Zero-energy scattering off a soft barrier

In three dimensions H = −∇² + V (ħ²/2m = 1), with V = 100 − 200r + 100r² for r < 1 and V = 0 beyond. The regular zero-energy solution with ℓ = 0 has the radial part 1 − a/r outside. Enclose a.

Bounds are rounded outwards (lower ones down, upper ones up). Gaps and percentages come from the rounded numbers as printed.

Write that part as f. Then f + Kf = 1, where K takes each rⁿ in Vf to (n + 3 − rⁿ⁺²)/((n + 2)(n + 3)). K is positive for the product (f, g) = ∫Vfg r²dr, and a = (1, (1 + K)⁻¹1). The Born terms are mₖ = (1, Kᵏ1).

m₀ = (1, 1) = 100/3 − 50 + 20 = 10/3. As K ≥ 0, a ≤ 10/3 < 3.334.

K1 = 25/3 − 50r²/3 + 50r³/3 − 5r⁴, so m₁ = (1, K1) = 2500/9 − 1250/3 − 500/3 + 2500/3 − 5500/7 + 1000/3 − 500/9 = 1250/63. Schwinger's a ≥ 2(1, g) − (g, (1 + K)g) with constant g gives a ≥ m₀²/(m₀ + m₁) = (10/3)²/(1460/63) = 35/73 > 0.479.

m₂ = (K1, K1) = 62500/27 − 31250/9 − 12500/3 + 125000/9 − 575000/63 − 25000/3 + 175000/9 − 145000/9 + 722500/99 − 16250/9 + 2500/13 = 3312500/27027. The same step on m₀ − a = (1, K(1 + K)⁻¹1) gives a ≤ m₀ − m₁²/(m₁ + m₂) = 10/3 − (1250/63)²/(3848750/27027) = 12260/21553 < 0.569.

So 0.479 ≤ a ≤ 0.569, a gap of 17% of a itself. Numerically (uncertified) a ≈ 0.5322. On the same scale the lower bound misses it by 10%, and the upper bounds 3.334 and 0.569 by 526% and 6.9%. The partial sums of the Born series Σ(−1)ᵏmₖ are 3.33, −16.5 and 106, and it diverges, since its terms have begun to grow.